A Jastrow factor for the transverse-field Ising model on an open chain of six sites

Each site has a spin ½ with Pauli matrices X, Y, Z, and a string is a product of these. Enclose the lowest eigenvalue E₀ of
  (a) H = 3Z₁Z₂ + 3Z₂Z₃ + Z₃Z₄ + 3Z₄Z₅ + 3Z₅Z₆ − 3X₁ − X₂ − 4X₃ − 4X₄ − X₅ − 3X₆
  (b) H = −Z₁Z₂ − Z₂Z₃ − Z₃Z₄ − Z₄Z₅ − Z₅Z₆ − 2X₁ − 2X₂ − 2X₃ − 2X₄ − 2X₅ − 2X₆

Bounds are rounded outwards (lower ones down, upper ones up). Percentages come from the rounded numbers as printed.

(a) Call a bond broken if its ZZ term is positive, and let ψ be the product of a factor x for each broken bond. No off-diagonal element of H is positive, so the least value of Hψ/ψ is a lower bound (Barta). Flipping a spin multiplies ψ by x for each of its bonds that breaks, and by 1/x for each that heals. Divide the size of each ZZ coupling into shares for its first and second site. Then Hψ/ψ is a sum over sites of a field term, the coefficient of X times those factors, and a bond term, the shares of the broken bonds minus those of the others. Each site can be minimized separately. Take
bond | x | shares of its two sites
1–2 | 1/2 | 2, 1
2–3 | 3/5 | 1/2, 5/2
3–4 | 4/5 | 1/2, 1/2
4–5 | 3/5 | 5/2, 1/2
5–6 | 1/2 | 1, 2
Each line names a site's bonds, and gives its field term plus its bond term for every pattern, in binary order with 1 for broken (00, 01, 10, 11 for two bonds):
  sites 1 (1–2) and 6 (5–6), x = (1/2), shares (2): −3/2 − 2, −6 + 2; least −4
  site 2 (1–2, 2–3), x = (1/2, 3/5), shares (1, 1/2): −3/10 − 3/2, −5/6 − 1/2, −6/5 + 1/2, −10/3 + 3/2; least −11/6
  site 3 (2–3, 3–4), x = (3/5, 4/5), shares (5/2, 1/2): −48/25 − 3, −3 − 2, −16/3 + 2, −25/3 + 3; least −16/3
  site 4 (3–4, 4–5), x = (4/5, 3/5), shares (1/2, 5/2): −48/25 − 3, −16/3 + 2, −3 − 2, −25/3 + 3; least −16/3
  site 5 (4–5, 5–6), x = (3/5, 1/2), shares (1/2, 1): −3/10 − 3/2, −6/5 + 1/2, −5/6 − 1/2, −10/3 + 3/2; least −11/6
So E₀ ≥ −4 − 11/6 − 16/3 − 16/3 − 11/6 − 4 = −67/3 ≥ −22.3334.

For an upper bound, take these blocks side by side (unnormalized, with Z = 1 on ↑):
  |↑↑↑⟩ + 2|↑↑↓⟩ + 4|↑↓↑⟩ + 2|↑↓↓⟩ + 2|↓↑↑⟩ + 4|↓↑↓⟩ + 2|↓↓↑⟩ + |↓↓↓⟩ on sites 1, 2 and 3, with ⟨X₁⟩ = ⟨X₃⟩ = 4/5, ⟨X₂⟩ = 16/25, ⟨Z₃⟩ = 0, ⟨Z₁Z₂⟩ = ⟨Z₂Z₃⟩ = −3/5
  |↑↑↑⟩ + 2|↑↑↓⟩ + 4|↑↓↑⟩ + 2|↑↓↓⟩ + 2|↓↑↑⟩ + 4|↓↑↓⟩ + 2|↓↓↑⟩ + |↓↓↓⟩ on sites 4, 5 and 6, with ⟨X₄⟩ = ⟨X₆⟩ = 4/5, ⟨Z₄⟩ = 0, ⟨X₅⟩ = 16/25, ⟨Z₄Z₅⟩ = ⟨Z₅Z₆⟩ = −3/5
A term's mean is the product of its parts' means in the blocks. This gives ⟨H⟩ = 3·(−3/5) + 3·(−3/5) + 3·(−3/5) + 3·(−3/5) − 3·(4/5) − 16/25 − 4·(4/5) − 4·(4/5) − 16/25 − 3·(4/5) = −19.68.

Hence −22.3334 ≤ E₀ ≤ −19.68, a gap of 13% of the trial energy's depth below the spectrum's mean (at 0). Numerically (uncertified) E₀ ≈ −19.8528, so the lower bound has 93% of the slack.

(b) Take
bond | x | shares of its two sites
1–2 | 3/4 | 1/2, 1/2
2–3 | 4/5 | 1/2, 1/2
3–4 | 4/5 | 1/2, 1/2
4–5 | 4/5 | 1/2, 1/2
5–6 | 3/4 | 1/2, 1/2
The site terms are
  sites 1 (1–2) and 6 (5–6), x = (3/4), shares (1/2): −3/2 − 1/2, −8/3 + 1/2; least −13/6
  site 2 (1–2, 2–3), x = (3/4, 4/5), shares (1/2, 1/2): −6/5 − 1, −15/8, −32/15, −10/3 + 1; least −7/3
  sites 3 (2–3, 3–4) and 4 (3–4, 4–5), x = (4/5, 4/5), shares (1/2, 1/2): −32/25 − 1, −2, −2, −25/8 + 1; least −57/25
  site 5 (4–5, 5–6), x = (4/5, 3/4), shares (1/2, 1/2): −6/5 − 1, −32/15, −15/8, −10/3 + 1; least −7/3
So E₀ ≥ −13/6 − 7/3 − 57/25 − 57/25 − 7/3 − 13/6 = −13.56.

For an upper bound, take these blocks side by side:
  5|↑↑↑⟩ + 4|↑↑↓⟩ + 3|↑↓↑⟩ + 4|↑↓↓⟩ + 4|↓↑↑⟩ + 3|↓↑↓⟩ + 4|↓↓↑⟩ + 5|↓↓↓⟩ on sites 1, 2 and 3, with ⟨X₁⟩ = ⟨X₃⟩ = 32/33, ⟨X₂⟩ = 31/33, ⟨Z₃⟩ = 0, ⟨Z₁Z₂⟩ = ⟨Z₂Z₃⟩ = 8/33
  5|↑↑↑⟩ + 4|↑↑↓⟩ + 3|↑↓↑⟩ + 4|↑↓↓⟩ + 4|↓↑↑⟩ + 3|↓↑↓⟩ + 4|↓↓↑⟩ + 5|↓↓↓⟩ on sites 4, 5 and 6, with ⟨X₄⟩ = ⟨X₆⟩ = 32/33, ⟨Z₄⟩ = 0, ⟨X₅⟩ = 31/33, ⟨Z₄Z₅⟩ = ⟨Z₅Z₆⟩ = 8/33
This gives ⟨H⟩ = −8/33 − 8/33 − 8/33 − 8/33 − 2·(32/33) − 2·(31/33) − 2·(32/33) − 2·(32/33) − 2·(31/33) − 2·(32/33) = −412/33 ≤ −12.4848.

Hence −13.56 ≤ E₀ ≤ −12.4848, a gap of 8.6% of the trial energy's depth below the spectrum's mean (at 0). Numerically E₀ ≈ −12.6310, so the lower bound has 86% of the slack.